Is there a gap in a qutrit chain with the moves 122 ↔ 212 and 202 ↔ 220?

Each site of an infinite chain has the states |0⟩, |1⟩, |2⟩, and H = Σhᵢ, where hᵢ acts on 3 consecutive sites as P₁ + P₂ + P₃, with orthogonal projectors on
P₁: |122⟩ − |212⟩
P₂: |202⟩ − 2|220⟩
P₃: the span of |011⟩, |020⟩
Bound Δ, the infimum of the positive spectrum over all finite defects and domain walls between zero-energy states.

All bounds are rounded outwards (lower ones down, upper ones up).

The moves conserve the counts N(1) and N(2). Up to period 3, the repeating patterns on which no term acts are 0, 1, 2, 01, 001, 012, 021 and 112.

On 4 sites, h₁+h₂ splits the strings on which it acts into connected classes:
0011 (and 9 more with this spectrum): 1
0122 0212 (and 3 more with this spectrum): [[1,−1], [−1,1]]/2, eigenvalues 0, 1
0202 0220 (and 1 more with this spectrum): [[6,−2], [−2,4]]/5, characteristic polynomial 5x² − 10x + 4, eigenvalues (5 − √5)/5, (5 + √5)/5
1202 1220 2120: [[2,−4,0], [−4,13,−5], [0,−5,5]]/10, characteristic polynomial x(5x² − 10x + 3), eigenvalues 0, (5 − √10)/5, (5 + √10)/5
1222 2122 2212: [[1,−1,0], [−1,2,−1], [0,−1,1]]/2, eigenvalues 0, 1/2, 3/2
2022 2202 2220: [[1,−2,0], [−2,5,−2], [0,−2,4]]/5, eigenvalues 0, 3/5, 7/5

On 5 sites, h₁+h₂+h₃ has these lowest classes:
01122 01212: [[3,−1], [−1,1]]/2, characteristic polynomial 2x² − 4x + 1, eigenvalues (2 − √2)/2, (2 + √2)/2
11222 12122 12212 21122 21212: [[1,−1,0,0,0], [−1,2,−1,0,0], [0,−1,2,0,−1], [0,0,0,1,−1], [0,0,−1,−1,2]]/2, characteristic polynomial x(4x² − 6x + 1)(4x² − 10x + 5), eigenvalues 0, (3 − √5)/4, (5 − √5)/4, (3 + √5)/4, (5 + √5)/4
12020 12200 21200: [[12,−4,0], [−4,13,−5], [0,−5,5]]/10, characteristic polynomial (x − 1)(5x² − 10x + 2), eigenvalues (5 − √15)/5, 1, (5 + √15)/5
12022 12202 12220 21202 21220 22120: [[2,−4,0,0,0,0], [−4,15,−4,−5,0,0], [0,−4,13,0,−5,0], [0,−5,0,7,−4,0], [0,0,−5,−4,18,−5], [0,0,0,0,−5,5]]/10, characteristic polynomial x(500x⁵ − 3000x⁴ + 6395x³ − 5860x² + 2217x − 270), eigenvalues 0, 0.231, 0.505, 1.09, 1.77, …
12222 21222 22122 22212: [[1,−1,0,0], [−1,2,−1,0], [0,−1,2,−1], [0,0,−1,1]]/2, characteristic polynomial x(x − 1)(2x² − 4x + 1), eigenvalues 0, (2 − √2)/2, 1, (2 + √2)/2
20211 22011: [[1,−2], [−2,9]]/5, characteristic polynomial 5x² − 10x + 1, eigenvalues (5 − 2√5)/5, (5 + 2√5)/5

Lower bounds. Let εₘ be the least nonzero level of m consecutive terms with open ends. Terms more than 2 apart commute, so their products are ≥ 0, and ‖h‖ ≤ 1. Squaring the block and adding its translates, as Knabe did, then gives Δ ≥ (mεₘ − 2²)/(m − 2), which no length below makes positive. A semidefinite program also looks for a γ for which H² − γH splits into positive m-term pieces and positive distant products, so Δ ≥ γ.
m | largest matrix | εₘ ≥ | in the class of | unknowns in the program | γ | seconds
3 | 6 | 0.1055 | 20211 | 29 | fails (≈ −0.62) | 0.08
4 | 10 | 0.0202 | 202211 | 157 | fails (≈ −0.43) | 0.2
5 | 19 | 0.00460 | 2022211 | – | not run | 0.2
6 | 34 | 0.00111 | 20222211 | – | not run | 0.4

Upper bounds. H maps a finite defect in such patterns only to other shapes and positions of it, and any positive level among these is at least Δ (z is the Bloch phase per step, tried at ±1). A search of hundreds of defects for low levels gave these examples:
- …000 22 000… and …000 202 000… form a closed class, which stays in place. On it 5H = [[4,−2], [−2,11]]. Here the lowest level is (15 − √65)/10 ≤ 0.6938.
- …222 0 222… only hops, in steps of 1. On it 5H = 5 − 2z − 2z⁻¹. At z = 1 this is 1/5.
- …222 1 222… only hops, in steps of 1. On it 2H = 2 − z − z⁻¹. Its rank is 0 at z = 1 but 1 at z = −1. So a band rises continuously from zero, as about 0.50 times the squared change in wave number.

Hence Δ = 0, and no block of any length could give a positive bound.